Electrons at fillings 1/5, 4/11 and 4/5 of the lowest Landau level, with Rytova–Keldysh screening

Spin-polarized electrons on the infinite plane are confined to the lowest Landau level, with ν particles per flux quantum. Lengths are in magnetic lengths ℓ, and energies in e²/ℓ. The sheet is polarizable, with screening length 2. The pair potential is v(r) = ∫₀^∞ exp(−z) dz/√(r² + 4z²), with transform v̂(k) = 2π/(k(1 + 2k)). We bound ε, the least interaction energy per particle less the uniform mean field, in this projected model.

Bounds are rounded outwards: lower ones and their terms down, and upper ones (the trial states' energies) up. Gaps and percentages come from the printed numbers.

The guiding centres Rⱼ have a structure factor s = ⟨|Σⱼ exp(ik·Rⱼ)|²⟩/N ≥ 0, averaged over angles and without the mean density's peak. Write x = k² and [f] = ∫s f exp(−x/2) dx. A particle has on average aₘ = 2ν − 2(−1)ᵐ + [Lₘ] ≥ 0 partners of relative angular momentum m, with Laguerre's Lₘ(x). The statistics make aₘ = 0 for even m. Pairs of holes can't be negative in number either, so aₘ ≥ 8 − 4/ν for odd m. With U = v̂/(4π), ε = ε₀ + [U]/2, where ε₀ = −½∫U exp(−x/2) dx = −0.295721, rounded down. Since s ≥ 0, any W ≤ U has [W] ≤ [U]. A certificate is a W whose moment the constraints bound from below. Interval arithmetic proves each inequality for all x > 0.

Those are the pair constraints. For three-fermion operators O, ⟨O†O + OO†⟩ ≥ 0 gives matrix conditions on the same unknowns. T2 is for a pair with odd m and a hole with angular momentum j about it, up to some m + j. Its diagonal is aₘ/4 + [ψ] ≥ 1, where ψ = 2(i!/(i + l)!) xˡ Lᵢ⁽ˡ⁾(x)² exp(−x/2), i = min(m, j) and l = |m − j|. T1 is for three particles, up to some total angular momentum, and starts with 3a₁ + a₃ ≥ 16 − 16/(3ν).

ν = 1/5.
W = 0.1601L₀ + 0.0504L₁ + 0.0164L₂ + 0.005L₃ = 0.2319 − 0.0982x + 0.0314x²/2 − 0.005x³/6 ≤ U

x | 0.5 | 1 | 1.8 | 4 | 7.6 | 10 | 15
U | 0.2929 | 0.1667 | 0.1012 | 0.0500 | 0.0278 | 0.0216 | 0.0148
W | 0.1866 | 0.1486 | 0.1011 | 0.0370 | 0.0266 | −0.0134 | −0.5211

So [W] = 0.2422 − 0.4638ν + 0.0504a₁ + 0.005a₃, and ε ≥ −0.29573 + 0.07472 = −0.22101.

ν = 4/11. Use T2 for m = 1 and j = 2, with ψ = x(2 − x)² exp(−x/2). The optimum with pair constraints alone violates it, with a₁/4 + [ψ] = 0.971.
W = 0.1331L₀ + 0.034775L₁ + 0.0071L₂ + 0.0009L₃ + 0.0051ψ = 0.175875 − 0.051675x + 0.0098x²/2 − 0.0009x³/6 + 0.0051ψ ≤ U

x | 0.5 | 1 | 2.6 | 4 | 7.1 | 10.8 | 15
U | 0.2929 | 0.1667 | 0.0734 | 0.0500 | 0.0296 | 0.0201 | 0.0148
W | 0.1557 | 0.1320 | 0.0733 | 0.0490 | 0.0294 | 0.0196 | 0.0042

So [W] ≥ 0.08744 + 0.0308a₁ + 0.0051(a₁/4 + [ψ] − 1) + 0.0009(3a₁ + a₃ − 4/3), and ε ≥ −0.29573 + 0.04372 = −0.25201.

ν = 4/5. Use the first certificate again.

So [W] = 0.03736 + 0.0504(a₁ − 3) + 0.005(a₃ − 3), and ε ≥ −0.295721 + 0.018680 = −0.277041.

Upper bounds come from Hartree–Fock states. Uniform occupation gives νε₀, and each density wave adds its direct energy less its exchange.

State | ν = 1/5 | ν = 4/11 | ν = 4/5
uniform occupation | −0.0591 | −0.1075 | −0.23657
stripes | −0.1810 (period 5.3) | −0.2157 (period 4.5) | −0.26706 (period 5.3)
triangular Wigner crystal | −0.2058 | −0.2305 | −0.27324 (of holes)
triangular crystal of 2-particle bubbles | −0.1645 | −0.2173 | −0.26293 (of holes)

Optimized lower bounds follow, first from the pair constraints up to a given m, and last with one group of them left out.

Constraints | ν = 1/5 | ν = 4/11 | ν = 4/5 | Time
s ≥ 0 alone | −0.2958 | −0.2958 | −0.29573 | –
m ≤ 1 | −0.2350 | −0.2563 | −0.28053 | 0.04 s
m ≤ 3 | −0.2209 | −0.2532 | −0.27701 | 0.05 s
m ≤ 5 | −0.2171 | −0.2527 | −0.27606 | 0.05 s
m ≤ 7 | −0.2164 | −0.2527 | −0.27589 | 0.07 s
m ≤ 11 | −0.2164 | −0.2522 | −0.27589 | 0.1 s
m ≤ 15 | −0.2163 | −0.2522 | −0.27586 | 0.1 s
m ≤ 19 | −0.2162 | −0.2521 | −0.27584 | 0.2 s
pairs and T1 to 15 | −0.2162 | −0.2517 | −0.27584 | 0.3 s
pairs and T2 to 4 | −0.2162 | −0.2520 | −0.27584 | 0.2 s
pairs and T2 to 10 | −0.2160 | −0.2489 | −0.27578 | 0.4 s
pairs and T1 to 15 and T2 to 16 | −0.2153 | −0.2481 | −0.27561 | 1.0 s
m ≤ 19 without the statistics' zeros | −0.2163 | −0.2530 | −0.27586 | –
m ≤ 19 without aₘ ≥ 0 | −0.2532 | −0.2619 | −0.27584 | –
m ≤ 19 without hole pairs | – | – | −0.28509 | –

With gaps relative to the best trial state's gain over uniform occupation:
At ν = 1/5, −0.2153 ≤ ε ≤ −0.2058 (6.5%); T1 and T2 close 8.7% of the gap that pairs leave.
At ν = 4/11, −0.2481 ≤ ε ≤ −0.2305 (14%); T1 and T2 close 19% of the gap that pairs leave.
At ν = 4/5, −0.27561 ≤ ε ≤ −0.27324 (6.5%); T1 and T2 close 8.8% of the gap that pairs leave.

The first amplitudes at the relaxations' optima are uncertified, and 0 means under 0.0005.

m | 1 | 3 | 5 | 7
pseudopotential Vₘ | 0.333 | 0.237 | 0.195 | 0.170
ν = 1/5: aₘ with pair constraints | 0 | 0 | 0 | 0.83
with T1 and T2 | 0 | 0 | 0.36 | 1.09
in the best trial state | 0.01 | 0.17 | 0.71 | 1.38
ν = 4/11: aₘ with pair constraints | 0 | 1.10 | 4.73 | 0.67
with T1 and T2 | 0 | 2.17 | 2.12 | 0.97
in the best trial state | 0.41 | 1.70 | 2.13 | 1.38
ν = 4/5: aₘ with pair constraints | 3.00 | 3.00 | 3.00 | 3.21
with T1 and T2 | 3.00 | 3.00 | 3.09 | 3.27
in the best trial state | 3.00 | 3.04 | 3.18 | 3.35